Weighted clusters for the spin-1/2 ring-exchange model on a bond-depleted triangular lattice, J = (0.5, 1), K = −0.2

Spins 1/2 sit on an infinite triangular lattice with 1/4 of its bonds removed. Its 2D cell has four sites (A1 to A3, B), and A2(1,0) is A2 shifted by (1,0) cells. Each cell's nine bonds form two symmetry classes:
class 1, J₁ = 0.5: A1–A2, A1–A2(1,0), A1–A3, A1–A3(0,1), A2–A3, A2–A3(−1,1) (making a connected net)
class 2, J₂ = 1: A1–B(0,1), A2–B, A3–B(1,0) (making three-arm stars)
H = Σ J Sᵢ·Sⱼ + K Σ R counts each bond once, with K = −0.2 and ħ = 1. Each cell has a term R on the rings A1–A2–A3(−1,1)–B(0,1), A1–A2(1,0)–B(1,0)–A3 and A1–A3(0,1)–A2(0,1)–B(0,1). It is the cyclic permutation of the four spins plus its inverse. Bound the ground-state energy per site, e.

Bounds are rounded outwards (lower ones down, upper ones up). Unless stated otherwise, gaps and percentages come from the printed numbers.

Let c₁, c₂ be the means of ⟨S·S⟩ over each class and r that of ⟨R⟩ over the rings. Then e = 0.75 c₁ + 0.75 c₂ − 0.15 r. One bond has S·S = −3/4, 1/4 at total spin 0, 1, with levels −0.375, 0.125 in class 1; −0.75, 0.25 in class 2. R lies between −2 and 2. Term by term, e ≥ −(3/2) × 0.375 − (3/4) × 0.75 − (3/4) × 0.4 = −1.4250.

Any state bounds e from above. These repeat a unit along the given cell vectors, perhaps with commuting or disjoint gates on top, so that interval arithmetic can evaluate them on the infinite lattice.
optimized unit | repeated by | e ≤
twelve unentangled spins | (1,1) (1,−2) | −0.2812
one 16-site cluster | (2,0) (0,2) | −0.4182
one 16-site and one 8-site cluster joined by five 4-site gates | (3,−3) (1,1) | −0.4507

For Anderson's cluster bound, spread one cell's total couplings, 3 for c₁, 3 for c₂ and −0.6 for r, over the matching terms in a cluster, to make an operator W. Averaged over its symmetry copies, ⟨W⟩ = 4e in the ground state, so e ≥ λ/4 for its lowest eigenvalue λ. The weights can be tuned, and other terms added with weights that cancel over equivalent places, since neither changes that average. These are five of 46 clusters tried with tuned weights, each the best trade-off of bound and simplicity in its size range, except III, picked as a weaker contrast:
I, A1 with four of its five neighbours and one further site: A1, A3, A2(1,0), B(1,0), A2, A3(0,1)
II, A1 with its five neighbours and two further sites: A1, B(0,1), A3, A2(1,0), A2, A3(0,1), A2(0,1), A3(−1,1)
III, a class-1 triangle with six of its nine neighbours: A1, A2, A3, B, B(1,0), B(0,1), A1(0,−1), A2(1,0), A3(−1,1)
IV, B with its three neighbours and seven further sites: B, A1(0,−1), A2, A3(−1,0), A1(−1,0), A3, A2(0,−1), A2(−1,0), A3(−1,1), A1, A1(−1,−1)
V, B with its three neighbours and nine further sites: B, A2, A1(0,−1), A3(−1,0), A3, A1(−1,0), A2(0,−1), A1, A2(−1,0), A3(0,−1), A1(−1,−1), A2(1,−1), A3(−1,1)

The table has certified lower bounds on e, with the number of free weights in brackets. The gap is from a row's best bound to the best trial state's energy, relative to 0.4132, that state's depth below the infinite-temperature energy −0.0375.
cluster | sites | bonds by class | equal weights | tuned weights | added pair terms | added four-site terms | gap | seconds
I | 6 | 6+2 | −0.8058 | −0.6409 (2) | none free | none free | 46% | <0.1
II | 8 | 8+3 | −0.7137 | −0.5765 (4) | −0.5620 (7) | −0.5516 (16) | 24% | 0.2
III | 9 | 6+6 | −0.6289 | −0.5913 (2) | −0.5901 (3) | −0.5780 (9) | 31% | 0.1
IV | 11 | 14+3 | −0.6235 | −0.5445 (8) | −0.5422 (20) | not run | 22% | 0.5
V | 13 | 18+3 | −0.5956 | −0.5374 (2) | −0.5364 (5) | −0.5305 (14) | 19% | 2
On V, tuned weights close 40% of the gap from −0.5956, added pair terms 0.69% and added four-site terms 4.1%. The 8 sites of II beat the 9 of III by 0.0264.

Number the sites of V from 1 to 13. Each row's terms share its weight evenly.
for | terms | equal weight | mean in a ground state of that W | tuned weight
c₁ | 2–5, 2–6, 3–5, 3–7, 4–6, 4–7 | 1 | −0.377 | 0.16
c₁ | 2–8, 2–13, 3–10, 3–12, 4–9, 4–11 | 1 | 0.061 | 2.08
c₁ | 5–8, 5–12, 6–9, 6–13, 7–10, 7–11 | 1 | −0.217 | 0.76
c₂ | 1–2, 1–3, 1–4 | 3 | −0.386 | 3
r | 3–5–2–1, 3–7–4–1, 6–2–1–4 | −0.6 | 1.151 | −0.6
Equal weights let c₁ be −0.377 on 2–5 but 0.061 on the equivalent 2–8. Tuning gives these two terms the weights 0.027 and 0.35, and both means become −0.199 in a mixture of the tuned W's lowest states. For total Sᶻ = 1/2, 3/2, 5/2, 7/2, 9/2, W's lowest levels are −2.1495, −2.1494, −2.1213, −2.1159, −1.1987, and no other sector goes below the least of them. With these rounded weights, interval Cholesky factorization proves W ≥ −2.1495, so e ≥ −0.5374.

That optimum still tells apart operators that the lattice makes equivalent. Added terms equalize the sets (a), (b) and (c) in turn.
set | added terms | mean just before its turn | weight
(a) | S·S on 5–6, 5–7, 6–7 | −0.085 | 0.07
(a) | S·S on 8–12, 9–13, 10–11 | −0.140 | −0.07
(b) | S·S on 2–9, 2–12, 3–8, 3–11, 4–10, 4–13 | 0.026 | −0.28
(b) | S·S on 5–10, 5–13, 6–8, 6–11, 7–9, 7–12 | 0.045 | 0.28
(c) | S·S on 2–3, 2–4, 3–4 | 0.127 | −0.17
(c) | S·S on 8–13, 9–11, 10–12 | 0.145 | 0.17
The five earlier weights are now 0.21, 2.14, 0.65, 3, −0.6. With this rounding, W ≥ −2.1455, so e ≥ −0.5364, a gain of 0.001. With unrounded weights, the three steps bring 21%, 32% and 47% of the gain.

The best lower bound is the table's entry for V with added four-site terms, whose certificate isn't printed. So −0.5305 ≤ e ≤ −0.4507, which is 0.1695 to 0.2493 below the unentangled state's −0.2812. Diagonalizing 20 sites with periods (2,−3) (1,1) gives an uncertified −0.4928.
uncertified mean | optimum of cluster V | best trial state | difference × coefficient in e
c₁ | −0.1942 | −0.1627 | 0.0236
c₂ | −0.3507 | −0.3455 | 0.0039
r | 0.8122 | 0.4644 | 0.0522
The last column adds up to 0.0797, which differs from cluster V's gap of 0.0798 owing to rounding.

Retuning cluster V, without added terms, at other values of K gives these bounds, beside its uncertified means:
K | e ≥ | c₁ | c₂ | r
−0.8 | −1.1143 | −0.15 | −0.15 | 1.49
−0.6 | −0.8934 | −0.16 | −0.16 | 1.45
−0.4 | −0.6836 | −0.18 | −0.21 | 1.29
0 | −0.4507 | −0.19 | −0.41 | 0.18
0.2 | −0.5233 | −0.15 | −0.33 | −1.08
0.6 | −0.9539 | −0.10 | −0.23 | −1.57
Used as a trial state at another K, the original ground state has energy e + (0.75 r)(K + 0.2), which can't be below that row's bound. Since e ≤ −0.4507, K = 0 gives r ≥ (−0.4507 + 0.4507)/0.15 ≥ 0.000 and K = −0.8 gives r ≤ (−1.1143 + 0.4507)/(−0.45) ≤ 1.475.